Ground-state bootstrap of a soft mode with two components

On the whole of ℝ², with ħ = 1, H = ½(p_x² + p_y²) + V and
  V = 3(x² + y²) + 0.5(x² + y²)² + 2x²y² − 3x.
Bound the ground energy E₀ on both sides.

Bounds, including derived ones, are rounded outwards (lower ones down, upper ones up). Widths, growth factors and percentages come from the printed numbers, and keep two significant digits.

Expanded, V = 0.5x⁴ + 3x²y² + 0.5y⁴ + 3x² + 3y² − 3x. The ground state is invariant under y → −y. The partial derivatives of V are
  V_x = 2x³ + 6xy² + 6x − 3
  V_y = 6x²y + 2y³ + 6y
Stationarity, ⟨[H, O]⟩ = 0, gives
  O = xp_x: ⟨p_x²⟩ = 2⟨x⁴⟩ + 6⟨x²y²⟩ + 6⟨x²⟩ − 3⟨x⟩
  O = yp_y: ⟨p_y²⟩ = 6⟨x²y²⟩ + 2⟨y⁴⟩ + 6⟨y²⟩
  O = p_x: 2⟨x³⟩ + 6⟨xy²⟩ + 6⟨x⟩ − 3 = 0
So E₀ = ⟨ε⟩, with ε = 1.5x⁴ + 9x²y² + 1.5y⁴ + 6x² + 6y² − 4.5x.

Every state has ⟨O†O⟩ ≥ 0, and the ground state also has ⟨O†[H, O]⟩ ≥ 0, as O cannot lower its energy. For O = ∂_x + W, with a polynomial W, these are ⟨P⟩ ≥ 0 and ⟨N⟩ ≥ 0, where
  P = xV_x + W² − W_x, N = ½V_xx − 2WV_x + 0.5|∇W|², and likewise in the other variables.

From below:
  O = ∂_x − 1 + 2.5x + 0.25x² + 0.25y²: P₁ = 2.0625x⁴ + 6.125x²y² + 0.0625y⁴ + 1.25x³ + 1.25xy² + 11.75x² − 0.5y² − 8.5x − 1.5
  O = ∂_y + 2.5y + 0.51xy: P₂ = 6.2601x²y² + 2y⁴ + 2.55xy² + 12.25y² − 0.51x − 2.5
  ε − 0.5P₁ − 0.5P₂ = 0.46875x⁴ + 2.80745x²y² + 0.46875y⁴ − 0.625x³ − 1.9xy² + 0.125x² + 0.125y² + 0.005x + 2
This equals 1.95 + Σ vᵀGv, where the positive pivots of G's Gaussian elimination show that it is a sum of squares:
  v = (y², x², x, 1), G = [0.46875, 0.333725, −0.152, −0.1075; 0.333725, 0.46875, −0.3125, −0.0675; −0.152, −0.3125, 0.26, 0.0025; −0.1075, −0.0675, 0.0025, 0.05], pivots ≈ 0.47, 0.23, 0.030, 0.0053
  v = (xy, y), G = [2.14, −0.798; −0.798, 0.34], pivots ≈ 2.1, 0.042
Hence E₀ ≥ 1.95.

From above:
  O = ∂_x + 3.1x: N₃ = −12.4x⁴ − 37.2x²y² − 34.2x² + 3y² + 18.6x + 7.805
  O = ∂_y + 3.1y: N₄ = −37.2x²y² − 12.4y⁴ + 3x² − 34.2y² + 7.805
  −ε − 0.174N₃ − 0.174N₄ − 0.183V_x = 0.6576x⁴ + 3.9456x²y² + 0.6576y⁴ − 0.366x³ − 1.098xy² − 0.5712x² − 0.5712y² + 0.1656x − 2.16714
This equals −2.33 + Σ vᵀGv:
  v = (y², x², x, 1), G = [0.6576, 0.6428, −0.172, −0.3156; 0.6428, 0.6576, −0.183, −0.314; −0.172, −0.183, 0.0568, 0.0828; −0.3156, −0.314, 0.0828, 0.16286], pivots ≈ 0.66, 0.029, 0.0043, 0.0088
  v = (xy, y), G = [2.66, −0.377; −0.377, 0.06], pivots ≈ 2.7, 0.0066
Hence E₀ ≤ 2.33.

Give weight 1 to x and y and weight 2 to each momentum. Both conditions, for all O up to a total weight, and stationarity, for products of two such O, form a semidefinite program in the moments. Its least and greatest ⟨H⟩ bound E₀, and its duals are checked exactly. The width between the bounds is relative to the zero-point energy, E₀ − min V ≈ 2.83.

constraints | free moments | lower | upper | width | seconds
⟨V⟩ with position moments only | 8 | −0.7230 | none | — | 0.01
weight 2, without ⟨O†[H, O]⟩ ≥ 0 | 7 | 1.99 | none | — | 0.01
weight 2 (8 operators) | 10 | 1.99 | 2.28 | 0.10 | 0.02
weight 3 (16 operators) | 20 | 2.10414 | 2.1086 | 0.0016 | 0.04
weight 4 (30 operators) | 30 | 2.10478600 | 2.104806 | 7.1×10⁻⁶ | 0.1
weight 5 (50 operators) | 48 | 2.10478696 | 2.10478697 | 3.5×10⁻⁹ | 0.5

Trial states give E₀ ≤ 2.1110 (Hartree product) and E₀ ≤ 2.10478697 (44 oscillator states a variable). The bootstrap's upper bound passes the first at weight 3.

With constraints left out at weight 3, each bound's distance from the opposite end of the best interval, [2.10478696, 2.10478697], grows by the factor in brackets:

restriction | lower | upper
momenta appear in no product | 2.1014 (×5.2) | 2.28 (×46)
no O above weight 2 mixes variables | 2.049 (×86) | 2.186 (×21)
⟨O†[H, O]⟩ ≥ 0 only to weight 2, stationarity kept | 1.99 (×180) | 2.28 (×46)
⟨O†O⟩ only to weight 2 | 1.99 (×180) | 2.27 (×43)
no O of weight 3 acts on x | 2.020 (×130) | 2.23 (×33)

The same constraints bound other means. The further columns are uncertified.

mean of | certified at weight 3 | a loose optimum at weight 2, without ⟨O†[H, O]⟩ ≥ 0 | Hartree product state
x | [0.36479, 0.36578] | 0.36 | 0.36
x² | [0.3028, 0.3039] | 0.31 | 0.30
y² | [0.16947, 0.17040] | 0.18 | 0.17
x²y² | [0.0470, 0.0485] | 0.023 | 0.051
x⁴ | [0.2328, 0.2357] | 0.22 | 0.23
p_x² | [1.4762, 1.4807] | 1.37 | 1.48

O = y − 0.09xy − 0.07x²y − 0.02y³ has zero mean, ⟨O[H, O]⟩ ≤ 0.4416 and ⟨O²⟩ ≥ 0.1499, so E₁ − E₀ ≤ 2.946 (diagonalization gives 2.930). A Gaussian with variances 0.17 and 0.17, centred at (0.36, 0), gives E₀ ≤ 2.11338, above the best upper bound by 0.30% of the zero-point energy. The harmonic approximation min V + ½Σω, with min V ≈ −0.723 and ω ≈ 2.70, 2.70, gives 1.977, which is provably too low.